A donor with three different masses

The masses along x, y and z are 1, 5/3 and 2.5. In effective atomic units H = ½p_x² + 0.3p_y² + 0.2p_z² − 1/r. Enclose E, the second level with even parity under x → −x, even parity under y → −y and odd parity under z → −z, in the 3D continuum.

Bounds are rounded outwards (lower ones down, upper ones up), and each ε up to which W ≥ 0 is proved is rounded down. Gaps and percentages come from the printed numbers.

Lowering every inverse mass to 0.4 leaves a Coulomb level with n = 3, so E ≥ −1/(2·0.4·3²) ≥ −0.1389.

To prove E ≥ ε, show that H − ε has at most one negative eigenvalue. For a share t of the kinetic energy, write H − ε = [t(p² + λ²)/2 − 1/r] + W. The bracket is diagonal in the Sturmians, which are Coulomb functions with the common exponent λ and ⟨1/r⟩ = 1. Its entries are tλn − 1, with n = radial nodes + ℓ + 1, so only the first few are negative. W is a sum of squares ‖Xψ‖². Projecting each Xψ on a few Sturmians can only lower it, and leaves a finite matrix (Bazley–Fox).

Take t = 0.4, λ = 0.76 and ε = −0.1156, so that W = 0.3p_x² + 0.1p_y² + 0.00008. Drop the last term, which is positive. Let c₁ to c₈ be ψ's coefficients on (nℓ, abs(m)) = (2p, 0), (3p, 0), (4p, 0), (4f, 2), (4f, 0), (5p, 0), (5f, 2), (5f, 0). The bracket is nonnegative on all others, and on these it gives
  −0.392c₁² − 0.088c₂² + 0.216c₃² + 0.216c₄² + 0.216c₅² + 0.52c₆² + 0.52c₇² + 0.52c₈².
Projected on n ≤ 4, the term in p_x² adds
  0.08686(c₁ + (3/8)c₂ − (√10/10)c₃ − (√6/2)c₄ + (3√10/10)c₅ − (3√5/40)c₆ − (√3/4)c₇ + (3√5/20)c₈)²
  + 0.08550(c₂ − (√5/5)c₆ − (2√3/3)c₇ + (2√5/5)c₈)².
The term in p_y² adds
  0.02895(c₁ + (3/8)c₂ − (√10/10)c₃ + (√6/2)c₄ + (3√10/10)c₅ − (3√5/40)c₆ + (√3/4)c₇ + (3√5/20)c₈)²
  + 0.02850(c₂ − (√5/5)c₆ + (2√3/3)c₇ + (2√5/5)c₈)².
The sum has the diagonal −0.276, 0.0423, 0.228, 0.390, 0.320, 0.546, 0.694, 0.624. Eliminating c₈ down to c₁ gives the pivots 0.624, 0.686, 0.541, 0.317, 0.371, 0.223, 0.0074, −0.381. With only one negative pivot, E ≥ −0.1156.

Now every square is projected on n ≤ N + 1 and ℓ ≤ max ℓ + 1. The upper bound is Rayleigh–Ritz's on n ≤ N, with its own λ, and both are checked in interval arithmetic.
N | max ℓ | functions | λ | t | lower | upper | gap/binding | seconds, given λ
3 | 2 | 2 | 0.75 | 0.4 | −0.1140 | −0.0991 | 0.14 | 0.03
4 | 3 | 5 | 0.75 | 0.39 | −0.1111 | −0.1009 | 0.096 | 0.03
6 | 5 | 14 | 0.75 | 0.38 | −0.1069 | −0.10532 | 0.015 | 0.03
8 | 7 | 30 | 1 | 0.21 | −0.10609 | −0.105800 | 0.0027 | 0.04
11 | 10 | 70 | 1.2 | 0.14 | −0.105897 | −0.1058722 | 2.3e-4 | 0.05
15 | 11 | 154 | 1.5 | 0.094 | −0.1058782 | −0.10587555 | 2.5e-5 | 0.08
21 | 13 | 336 | 1.5 | 0.094 | −0.10587623 | −0.105875807 | 4.0e-6 | 0.2
29 | 16 | 672 | 2 | 0.052 | −0.105875849 | −0.105875820 | 2.7e-7 | 0.7
The binding energy obeys 0.105875820 ≤ −E ≤ 0.105875849, and relative gaps use its lower end. The earlier lower bounds fall short of the best upper one by 31% (heaviest mass) and 9.2% (the worked projection).

At N = 15 and ε = −0.1058782, W = 0.453p_x² + 0.253p_y² + 0.153p_z² + 0.0001282. Without the term in p_x², the bound is −0.176; without p_y², the bound is −0.157; without p_z², the bound is −0.24.

Keeping only the lowest angular momenta, at N = 15 and the same λ, with t searched afresh:
max ℓ | its weight in ψ at N = 29 (uncertified) | lower | upper
1 | 0.9674 | −0.127 | −0.0992
3 | 0.0310 | −0.10666 | −0.10535
5 | 0.0015 | −0.105912 | −0.105843
7 | 7.3e-5 | −0.1058796 | −0.1058738
9 | 3.4e-6 | −0.1058782 | −0.10587548

At N = 15 and λ = 1.5, a small t leaves more Sturmians with tλn < 1, and a large t makes W ≥ 0 fail sooner:
t | 1/(tλ) | W ≥ 0 is proved up to ε = | lower
0.009 | 74.1 | −0.0102 | none found
0.02 | 33.3 | −0.0225 | none found
0.05 | 13.3 | −0.0563 | −0.1058793
0.094 | 7.09 | −0.1058 | −0.1058782
0.18 | 3.70 | −0.2025 | −0.2026

The best Ritz function's moments (uncertified) are ⟨1/r⟩ ≈ 0.212, ⟨x²⟩ ≈ 12.0, ⟨y²⟩ ≈ 9.83, ⟨z²⟩ ≈ 27.4, ⟨p_x²⟩ ≈ 0.0466, ⟨p_y²⟩ ≈ 0.0698 and ⟨p_z²⟩ ≈ 0.308.

Other levels, bounded the same way:
sector | level | lower | upper | level − E ≥ | ≤
even in x, even in y, even in z | 1 | −0.78894 | −0.78883 | −0.68307 | −0.68295
even in x, odd in y, even in z | 1 | −0.20092 | −0.20089 | −0.09505 | −0.09501
even in x, odd in y, odd in z | 1 | −0.10043 | −0.10041 | 0.00544 | 0.00547
even in x, even in y, odd in z | 1 | −0.23421 | −0.23419 | −0.12834 | −0.12831

Varying the mass along z:
mass along z | binding at least | at most
0.75 | 0.05182 | 0.05183
1.75 | 0.08586 | 0.08587
2.5 | 0.10587 | 0.10588
3.5 | 0.12853 | 0.12855